The anatomy of a DQG certificate for BiH₂, (5e, 5o)

The model geometry is C2v, with these bond lengths in Å: each Bi–H 1.80. Angle: H1–Bi–H2 90°. H is the Coulomb Hamiltonian of 5 electrons in the 5 natural orbitals of a ²B₁ CASSCF/def2-TZVP (core potential on Bi) solution, with 10 inner orbitals (5 a₁, 1 a₂, 2 b₁, 2 b₂) kept full. This finite model is defined by its integrals in double precision, and its lower bounds say nothing about the continuum.

Orbitals (C2v labels; main atomic weights):
1 (a₁): σ(Bi–H); Bi 6p 53%, H 1s 46%
2 (b₂): σ(Bi–H); H 1s 56%, Bi 6p 43%
3 (b₁): Bi 6pπ
4 (b₂): σ*(Bi–H); Bi 6p 54%, H 1s 44%
5 (a₁): σ*(Bi–H); H 1s 46%, Bi 6p 41%

The determinant Φ with occupations |22100⟩ and unpaired spins up lies at −214.6933 hartree. E is H's lowest doublet eigenvalue, in millihartree (mEh) from there, and −E will be called the correlation energy. Which spin and symmetry blocks of the D, Q and G conditions carry the lower bound, and which squares hold its slack?

Energy bounds are rounded outwards (lower ones down, upper ones up). The gaps and percentages that follow come from the printed numbers, except the channels' shares in Φ and Ψ, which are rounded to add up to 100%.

⟨H⟩ is linear in the one- and two-electron density matrices (the moments), so its minimum under conditions that every state obeys is a lower bound, here certified in interval arithmetic. The minimizing moments are called the optimum. With annihilators a, occupations n = a†a and their total N, ⟨B†B⟩ ≥ 0 for any linear combination B of monomials aa (D), a†a† (Q) or a†a (G). For aaa (T1) or a†aa (T2), the three-electron terms cancel in ⟨B†B + BB†⟩ ≥ 0. T2′ is ⟨B†B + CC†⟩ ≥ 0, where C is of type a†aa and B adds single annihilators to it. The moments are averaged over the doublet (Φ's and Ψ's below, too), and obey the sum rules ⟨S²⟩ = 3/4 and ⟨X(N − 5)⟩ = 0 for X = 1 or a†a. So the 5 electrons form 4 singlet and 6 triplet pairs, as do the 5 holes. The singlet operators are P(p,q) = (a_p↑a_q↓ + a_q↑a_p↓)/√2, P(p,p) = a_p↑a_p↓ and C(p,q) = (a†_p↑a_q↑ + a†_p↓a_q↓)/√2, and the triplets are represented by R(p,q) = a_p↑a_q↑ and M(p,q) = a†_p↑a_q↓. Each condition thus splits into a singlet and a triplet channel, which are matrices with a row for each operator.

Full CI (19 ²B₁ functions) gives a state Ψ with the leading weights |22100⟩ 0.956, |11111⟩ 0.019, |20120⟩ 0.0077, |02102⟩ 0.0054, |20102⟩ 0.0047, |02120⟩ 0.0039 and occupations 1.960, 1.954, 1.000, 0.045, 0.041. Ψ proves E ≤ −39.1927 and is numerically exact, so a lower bound's gap to that is its own slack. DQG gives E ≥ −40.360 in 0.04 s, a gap of 1.1673 mEh, or 3.0% of the correlation energy.

The multipliers found write H − L = Σ w B†B, with L the bound and w ≥ 0 in mEh, up to the sum rules and the spin average. So in Φ the squares add up to −L = 40.36 mEh. These are the largest, with the leading terms of each normalized B (all such details are uncertified).
block | terms of B that annihilate Φ | its other terms | w | ⟨B†B⟩ in Φ | product
G triplet A₁ | 0.70 M(2,4) − 0.66 M(1,5) + 0.18 M(5,5) + … | −0.11 M(4,2) + 0.10 M(5,1) − 0.06 M(3,3) | 767 | 0.025 | 19.2
G triplet B₂ | 0.69 M(2,5) − 0.65 M(1,4) + 0.19 M(4,5) + … | −0.09 M(5,2) + 0.09 M(4,1) | 803 | 0.016 | 12.8
D singlet A₁ | 0.78 P(5,5) + 0.56 P(4,4) + 0.20 P(3,3) + … | 0.12 P(2,2) + 0.12 P(1,1) | 101 | 0.028 | 2.83
Q singlet A₁ | 0.61 P†(2,4) − 0.58 P†(1,5) − 0.42 P†(2,2) + … | −0.07 P†(4,4) − 0.07 P†(5,5) | 250 | 0.0088 | 2.20
That is 92% of the sum.

In Ψ they add up to the gap, and the bound would be exact if every B annihilated Ψ. These are the largest there.
block | terms of B that annihilate Φ | its other terms | w | ⟨B†B⟩ in Ψ | product
G triplet A₁ | 0.70 M(2,4) − 0.66 M(1,5) + 0.18 M(5,5) + … | −0.11 M(4,2) + 0.10 M(5,1) − 0.06 M(3,3) | 767 | 0.00037 | 0.284
G triplet B₂ | 0.69 M(2,5) − 0.65 M(1,4) + 0.19 M(4,5) + … | −0.09 M(5,2) + 0.09 M(4,1) | 803 | 0.00016 | 0.128
G singlet B₂ | 0.51 C(4,5) − 0.49 C(2,1) − 0.46 C(5,4) + … | −0.02 C(4,1) + 0.02 C(5,2) | 8.36 | 0.014 | 0.117
D singlet A₁ | 0.78 P(5,5) + 0.56 P(4,4) + 0.20 P(3,3) + … | 0.12 P(2,2) + 0.12 P(1,1) | 101 | 0.00074 | 0.0747
That is 52% of the sum.

Each channel's share of those two sums, over all its squares before rounding, and the bound without it:
channel | rows | in Φ | in Ψ | E ≥ without it | factor on the gap
D singlet | 15 | 10% | 12% | −43.34 | ×3.55
D triplet | 10 | < 1% | 12% | −40.366 | ×1.01
Q singlet | 15 | 9% | 14% | −42.16 | ×2.54
Q triplet | 10 | < 1% | < 1% | −40.360 | ×1.00
G singlet | 25 | 2% | 19% | −41.78 | ×2.22
G triplet | 25 | 79% | 43% | −46.59 | ×6.34

Without the G triplet, the optimum violates G, for example on orbitals 4, 5 [σ*(Bi–H)]. Take B₁ = a†₅↑a₄↓ and B₂ = a†₄↑a₅↓.
rounded mean of | Ψ | optimum
B₁†B₁ = n₄↓(1−n₅↑) = n₄↓ − n₄↓n₅↑ | 0.012 | 0.003
B₂†B₂ = (1−n₄↑)n₅↓ = n₅↓ − n₄↑n₅↓ | 0.011 | 0.002
B₁†B₂ = a†₄↓a₅↑a†₄↑a₅↓ = −a†₄↑a†₄↓a₅↓a₅↑ | −0.011 | −0.007
In the last column the cross term's size exceeds the Cauchy–Schwarz limit √(0.003×0.002) = 0.002. For B = B₁ + B₂, ⟨B†B⟩ = 0.003 + 0.002 − 2×0.007 = −0.009, against 0.001 in Ψ.

Without the D singlet, the optimum violates D, for example on orbitals 3 [Bi 6pπ] and 5 [σ*(Bi–H)]. Take B₁ = a₅↓a₅↑ and B₂ = a₃↓a₃↑.
rounded mean of | Ψ | optimum
B₁†B₁ = n₅↑n₅↓ | 0.011 | 0.014
B₂†B₂ = n₃↑n₃↓ | 0.000 | 0.010
B₁†B₂ = a†₅↑a†₅↓a₃↓a₃↑ | 0.000 | −0.060
In the last column the cross term's size exceeds the Cauchy–Schwarz limit √(0.014×0.010) = 0.012. For B = B₁ + B₂, ⟨B†B⟩ = 0.014 + 0.010 − 2×0.060 = −0.096, against 0.011 in Ψ.

Without the Q singlet, the optimum violates Q, for example on orbitals 1 [σ(Bi–H)] and 3 [Bi 6pπ]. Take B₁ = a†₁↑a†₁↓ and B₂ = a†₃↑a†₃↓.
rounded mean of | Ψ | optimum
B₁†B₁ = (1−n₁↑)(1−n₁↓) = 1 − n₁↑ − n₁↓ + n₁↑n₁↓ | 0.010 | 0.008
B₂†B₂ = (1−n₃↑)(1−n₃↓) = 1 − n₃↑ − n₃↓ + n₃↑n₃↓ | 0.000 | 0.003
B₁†B₂ = a₁↓a₁↑a†₃↑a†₃↓ = a†₃↑a†₃↓a₁↓a₁↑ | 0.000 | −0.069
In the last column the cross term's size exceeds the Cauchy–Schwarz limit √(0.008×0.003) = 0.005. For B = B₁ + B₂, ⟨B†B⟩ = 0.008 + 0.003 − 2×0.069 = −0.127, against 0.010 in Ψ.

Without the G singlet, the optimum violates G, for example on orbitals 1, 2 [σ(Bi–H)] and 4, 5 [σ*(Bi–H)]. Take B₁ = a†₅↓a₁↓, B₂ = a†₄↓a₂↓ and B₃ = a†₂↑a₄↑.
rounded mean of | Ψ | optimum
B₁†B₁ = n₁↓(1−n₅↓) = n₁↓ − n₁↓n₅↓ | 0.970 | 0.977
B₂†B₂ = n₂↓(1−n₄↓) = n₂↓ − n₂↓n₄↓ | 0.967 | 0.976
B₃†B₃ = (1−n₂↑)n₄↑ = n₄↑ − n₂↑n₄↑ | 0.013 | 0.024
B₁†B₂ = a†₁↓a₅↓a†₄↓a₂↓ = −a†₁↓a†₄↓a₅↓a₂↓ | −0.011 | −0.004
B₁†B₃ = a†₁↓a₅↓a†₂↑a₄↑ = −a†₁↓a†₂↑a₅↓a₄↑ | 0.067 | 0.125
B₂†B₃ = a†₂↓a₄↓a†₂↑a₄↑ = a†₂↑a†₂↓a₄↓a₄↑ | −0.087 | −0.147
For B = B₁ − B₂ − 6B₃, the last column gives ⟨B†B⟩ = 0.977 + 0.976 + 36×0.024 + 2×0.004 − 12×0.125 − 12×0.147 = −0.439, against 0.579 in Ψ.

Dropping a single symmetry block of G gives these lower bounds, and factors on the gap.
symmetry | rows | singlet | triplet
A₁ | 9 | −41.119 (×1.65) | −46.32 (×6.11)
A₂ | 4 | −40.360 (×1.00) | −40.360 (×1.00)
B₁ | 4 | −40.369 (×1.01) | −40.360 (×1.00)
B₂ | 8 | −40.948 (×1.50) | −44.60 (×4.63)

Adding three-index channels to DQG, one at a time:
added | rows | E ≥ | gap closed | seconds
T1 doublet | 40 | −39.3370 | 88% | 0.05
T1 quartet | 10 | −40.243 | 10% | 0.04
T2′ doublet | 130 | −39.1939 | 99.9% | 0.09
T2′ quartet | 50 | −39.569 | 68% | 0.05
all four | 230 | −39.1935 | 99.9% | 0.1